Certified bond orders and spin correlations of a 2×4 ladder in the attractive Hubbard model

The eight sites have one orbital each, and the 10 bonds are 1–2–3–4, 5–6–7–8, 1–5, 2–6, 3–7 and 4–8. The Hamiltonian is H = −t Σ hᵢⱼ + U Σ nᵢ↑nᵢ↓, where hᵢⱼ = Σσ (c†ᵢσ cⱼσ + h.c.) hops along a bond. Here t = 1 and U = −2, so energies are in units of t.

Consider the lowest state of this finite lattice model with eight electrons and total spin S = Sᶻ = 0, or the equal mixture if there are several. We bound its expectation values of 10 local operators X, such as h₂₃, n₂↑n₂↓ and S₁·S₅. A bond's order is ⟨hᵢⱼ⟩/2.

Bounds are rounded outwards (lower ones down, upper ones up). Ratios and percentages come from the printed numbers.

The one-electron levels are ±2.618, ±1.618, ±0.618 and ±0.382, so eight free electrons close a shell below a gap of 0.764. Site by site, the frontier orbitals are (0.43, −0.26, −0.26, 0.43, 0.43, −0.26, −0.26, 0.43) at −0.382 and (0.43, 0.26, −0.26, −0.43, −0.43, −0.26, 0.26, 0.43) at 0.382. A Lanczos vector of spin 0 over 4900 determinants shows that the lowest singlet has ⟨H⟩ ≤ −15.1173, against −14.5767 for the best determinant found, a correlation energy of 0.5406. So that singlet's ⟨X⟩ lies between the least and greatest values over all moments that obey its ceiling on ⟨H⟩, make ⟨A†B⟩ a positive semidefinite matrix, and have ⟨A†Z⟩ = 0 for Z = Σnᵢ − 8 and the total Sᶻ and S⁺. They are also invariant under spin rotations, particle–hole conjugation and the four permutations of the sites that preserve H. A and B run over 1, cᵢσ, nᵢ, nᵢ↑nᵢ↓, cᵢ↑cᵢ↓ and the spins Sᵢ and the families below, together with adjoints, spin-rotated images and i ↔ j.

level | added | moments | ⟨H⟩ ≥ | room under the ceiling | room/correlation energy | seconds for all X
1 | nᵢ↓cᵢ↑ on the 8 sites | 60 | −15.5661 | 0.4488 | 83% | 0.8
2 | c†ⱼ↓cᵢ↑cᵢ↓ on the 10 bonds; nᵢcⱼ↑ on the 10 bonds | 193 | −15.3179 | 0.2006 | 37% | 1.7
3 | c†c and cc on all 28 pairs (the D, Q and G conditions); c†ₖ↓cᵢ↑cᵢ↓ on the 10 pairs i, k two bonds apart; nᵢcₖ↑ on the 10 pairs i, k two bonds apart; Sᶻᵢcⱼ↑ + S⁻ᵢcⱼ↓ on the 10 bonds | 669 | −15.1664 | 0.0491 | 9.1% | 13
4 | stationarity conditions, ⟨[H, A†B]⟩ = 0, true of any eigenstate, for A and B of the form cᵢ↑ or nᵢ↓cᵢ↑ | 669 | −15.1620 | 0.0447 | 8.3% | 12

Each end of each interval on ⟨X⟩ has its own verified certificate.

X | free electrons | level 1 | level 2 | level 3 | level 4 | symmetry-averaged trial state
h₁₂ | 0.894 | [0.51, 1.40] | [0.65, 1.17] | [0.765, 0.982] | [0.806, 0.953] | 0.866
h₁₅ | 1.447 | [0.41, 1.72] | [0.79, 1.61] | [1.082, 1.471] | [1.162, 1.398] | 1.321
h₂₃ | 1.447 | [0.53, 1.66] | [0.87, 1.58] | [1.120, 1.468] | [1.213, 1.394] | 1.329
h₂₆ | 0.553 | [0.01, 1.19] | [0.25, 0.94] | [0.395, 0.713] | [0.472, 0.621] | 0.530
h₂₃ − h₂₆ | 0.894 | [−0.54, 1.46] | [−0.01, 1.26] | [0.433, 1.047] | [0.610, 0.901] | 0.799
n₁↑n₁↓ | 0.250 | [0.270, 0.445] | [0.293, 0.405] | [0.3135, 0.3734] | [0.3263, 0.3553] | 0.3370
n₂↑n₂↓ | 0.250 | [0.266, 0.435] | [0.281, 0.388] | [0.3023, 0.3574] | [0.3131, 0.3398] | 0.3248
S₁·S₅ | −0.196 | [−0.35, 0.35] | [−0.32, 0.32] | [−0.161, −0.074] | [−0.136, −0.098] | −0.121
S₂·S₆ | −0.029 | [−0.35, 0.35] | [−0.33, 0.33] | [−0.056, 0.002] | [−0.048, −0.005] | −0.025
S₂·S₇ | 0.000 | [−0.35, 0.35] | [−0.33, 0.33] | [−0.036, 0.023] | [−0.033, 0.021] | −0.006

Level 1 proves that the interaction raises ⟨n₂↑n₂↓⟩ and that the interaction raises ⟨n₁↑n₁↓⟩. Level 3 proves that ⟨h₂₃⟩ > ⟨h₂₆⟩ and that the interaction raises ⟨S₁·S₅⟩. Subtracting level 4's intervals of h₂₃ and h₂₆ would give [0.592, 0.922], 1.13 times as wide as bounding the difference itself. Stationarity narrows the intervals by 8% for S₂·S₇ up to 56% for S₁·S₅.

A worse trial state raises the ceiling. At level 3 the interval for h₂₆ then grows like this:

ceiling raised by | room | interval | width/√room
0 | 0.0491 | [0.395, 0.713] | 1.4
0.05 | 0.0991 | [0.331, 0.785] | 1.4
0.1 | 0.1491 | [0.281, 0.841] | 1.5
0.7 | 0.7491 | [−0.100, 1.281] | 1.6

From the first row to the third, the width goes as the room to the power 0.51, near the ½ expected if the least energy at fixed ⟨X⟩ is quadratic in ⟨X⟩.